CH⁶⁺ at a bond length of 0.2: from a local energy fitted at a few configurations to a proof

An electron moves around two fixed nuclei on the z axis: A, of charge 6, at z = −0.1, and B, of charge 1, at z = 0.1. Its distances are a from A and b from B. E is the ground-state energy. In atomic units, without the constant Coulomb energy between A and B,
  H = −∇²/2 + V, with V = −6/a − 1/b.
A large variational calculation gives E ≈ −22.1655 (computed), and the continuum starts at 0. The task is to prove a lower bound without a basis set.

Use the prolate spheroidal coordinates λ = 5(a + b) and μ = 5(a − b), and let p = λ² − μ², so that λ ≥ 1, −1 ≤ μ ≤ 1 and V = 50μ/p − 70λ/p. The lowest state is unique and has no nodes, so it is a function of λ and μ. With Δ = ∇²,
  |∇λ|² = 100(λ² − 1)/p, |∇μ|² = 100(1 − μ²)/p, ∇λ·∇μ = 0, Δλ = 200λ/p, Δμ = −200μ/p.

The local energy of φ = exp(−S) is
  W = Hφ/φ = V + ΔS/2 − |∇S|²/2.
For any state ψ of this form, integration by parts gives ⟨ψ|H − W|ψ⟩ = ∫|∇ψ − ψ∇φ/φ|²/2 ≥ 0, so E ≥ inf W (Barta's inequality). Here S must be finite inside the region. It may have cusps, but no kink across a surface, which would add a delta function to W. It is easy to choose the coefficients that maximize the lowest W on a sample of configurations, but that proves nothing, since the optimum tends to push W down wherever it is not sampled. So minimize W numerically to find a counterexample, a simple configuration where W is lower, add it to the sample, and optimize again. The coefficients are rounded one at a time, optimizing the rest again. Rounding can lower W a little. The final bound is a round number just below inf W, and its gap to E comes from the printed numbers. Where W can diverge, the constraint is that its leading coefficient is not negative. Limits are for ε → 0⁺.

Take S = αλ + βμ + γ ln(6 − μ) + δ ln(1 + λ), for which
  W = 10(10α − 7)λ/p + 50(1 − 2β)μ/p + 100δλ/(p(1 + λ)) − 50δ(λ² − 1)/(p(1 + λ)²) + 100γμ/(p(6 − μ)) − 50γ(1 − μ²)/(p(6 − μ)²) − 50(α + δ/(1 + λ))²(λ² − 1)/p − 50(1 − μ²)(β − γ/(6 − μ))²/p.
The last two terms of S were picked by scanning about 35 simple ones, with constants sized from the variational wave function. That scan already optimized S over all configurations, and proved E ≥ −22.232 with
  S = 0.6668λ + 0.8655μ + 2.12 ln(6 − μ) − 0.0503 ln(1 + λ).
Here the coefficients are found again from a sample, and the known optimum's gap to E sets how finely to round, and when to stop.

Begin with a sample of typical configurations, drawn at random from the variational wave function and moved to the nearest points of a coarse grid:
  λ = 2, μ = −0.5 (0.15 from A): W = −40α² − 80αδ/3 − 10β² + 40βγ/13 − 40γ²/169 − 40δ²/9 + 160α/3 + 40β/3 − 1160γ/507 + 40δ/3 − 44
  λ = 2, μ = −1 (on the axis, 0.10 from A): W = −50α² − 100αδ/3 − 50δ²/9 + 200α/3 + 100β/3 − 100γ/21 + 50δ/3 − 190/3
  λ = 3, μ = −0.5 (0.25 from A): W ≈ −26.857 + 34.286α + 5.7143β − 0.98056γ + 5.7143δ − (6.7612α + 1.6903δ)² − (2.0702β − 0.31849γ)²
  λ = 1.4, μ = −0.5 (0.090 from A): W ≈ −71.9298 + 81.8713α + 29.2398β − 5.01747γ + 29.2398δ − (5.29813α + 2.20755δ)² − (4.68293β − 0.720451γ)²
  λ = 3, μ = 0.5 (0.25 from B): W ≈ −21.14 + 34.29α − 5.714β + 0.8973γ + 5.714δ − (6.761α + 1.69δ)² − (2.07β − 0.3764γ)²

Round 1. The best coefficients for the sample are about δ = −3.35, γ = −19.5, β = −2.6636 and α = 1.6466, and the lowest W in it is then −19.367. That is above the computed E, so W must be lower somewhere else.
A counterexample is λ = 1, μ = 1 − ε (at B), where
  εW → 50α − 50β + 10γ + 25δ − 10.
With these coefficients that is −73, so W → −∞. Add it to the sample.

Round 2. The best coefficients for the sample are about δ = −0.42, γ = 2.05, β = 0.7923 and α = 0.79234, and the lowest W in it is then −22.146. That is above the computed E, so W must be lower somewhere else.
A counterexample is λ = 1, μ = ε − 1 (at A), where
  εW → 50α + 50β − 50γ/7 + 25δ − 60.
With these coefficients that is −5.9, so W → −∞. Add it to the sample.

Round 3. The best coefficients for the sample are about δ = −0.051, γ = 2.06, β = 0.8533 and α = 0.66683, and the lowest W in it is then −22.221.
A counterexample is λ = 1, μ = −0.9 (between A and B, 0.010 from A), where
  W ≈ −605.263 + 526.316α + 473.684β − 69.7001γ + 263.158δ − (7.07107β − 1.02479γ)².
With these coefficients that is −22.496. Add it to the sample.

Round 4. The best coefficients for the sample are about δ = −0.051, γ = 2.07, β = 0.8554 and α = 0.6669, and the lowest W in it is then −22.222.
A counterexample is λ = 1, μ = −0.8 (between A and B, 0.020 from A), where
  W = −50β² + 250βγ/17 − 625γ²/578 + 2500α/9 + 2000β/9 − 175625γ/5202 + 1250δ/9 − 2750/9.
With these coefficients that is −22.365. Add it to the sample.

Round 5. The best coefficients for the sample are about δ = −0.051, γ = 2.09, β = 0.8594 and α = 0.6669, and the lowest W in it is then −22.225.
A counterexample is λ = 1, μ = −0.7 (between A and B, 0.030 from A), where
  W ≈ −205.882 + 196.078α + 137.255β − 21.5996γ + 98.0392δ − (7.07107β − 1.05538γ)².
With these coefficients that is −22.290. Add it to the sample.

Round 6. The best coefficients for the sample are about δ = −0.051, γ = 2.11, β = 0.8635 and α = 0.667, and the lowest W in it is then −22.227.
A counterexample is λ = 1/ε + 1, μ = 0 (far away, in the midplane), where
  W → −50α².
With these coefficients that is −22.244. Add it to the sample.

Round 7. The best coefficients for the sample are about δ = −0.05, γ = 2.09, β = 0.8597 and α = 0.6667, and the lowest W in it is then −22.227.
A counterexample is λ = 1.01, μ = 1 (on the axis, 0.0010 from B), where
  W ≈ −1029.8507 + 5024.8756α − 4975.1244β + 995.02488γ + 2487.5622δ − (7.0710678α + 3.5179442δ)².
With these coefficients that is −22.254. Add it to the sample.

Round 8. The best coefficients for the sample are about δ = −0.05, γ = 2.09, β = 0.8597 and α = 0.66671, and the lowest W in it is then −22.228.
A counterexample is λ = 1.2, μ = 1 (on the axis, 0.020 from B), where
  W = −50α² − 500αδ/11 − 1250δ²/121 + 3000α/11 − 2500β/11 + 500γ/11 + 1250δ/11 − 850/11.
With these coefficients that is −22.247. Add it to the sample.

Round 9. The best coefficients for the sample are about δ = −0.05, γ = 2.09, β = 0.8596 and α = 0.6667, and the lowest W in it is then −22.227.
A counterexample is λ = 1.44, μ = −0.65 (0.079 from A), where
  W ≈ −80.7341 + 87.2146α + 39.3677β − 6.31542γ + 30.2828δ − (5.7019α + 2.33684δ)² − (4.18191β − 0.628858γ)².
With these coefficients that is −22.238. Add it to the sample.

Round 10. The best coefficients for the sample are about δ = −0.05, γ = 2.104, β = 0.8624 and α = 0.6667, and the lowest W in it is then −22.229.
No configuration is much lower now. With S = 0.6667λ + 0.8624μ + 2.104 ln(6 − μ) − 0.05 ln(1 + λ), the inequality W ≥ −22.237, with its denominators cleared, was verified rigorously for all configurations by Bernstein subdivision. That proves E ≥ −22.237, which leaves a gap of 0.072 to the computed E. This bound is worse than the −22.232 that the scan had already proved. Without rounding, the lowest W in the sample could reach −22.228 (computed). So no coefficients can give more than about that, and the rest of the gap needs more terms.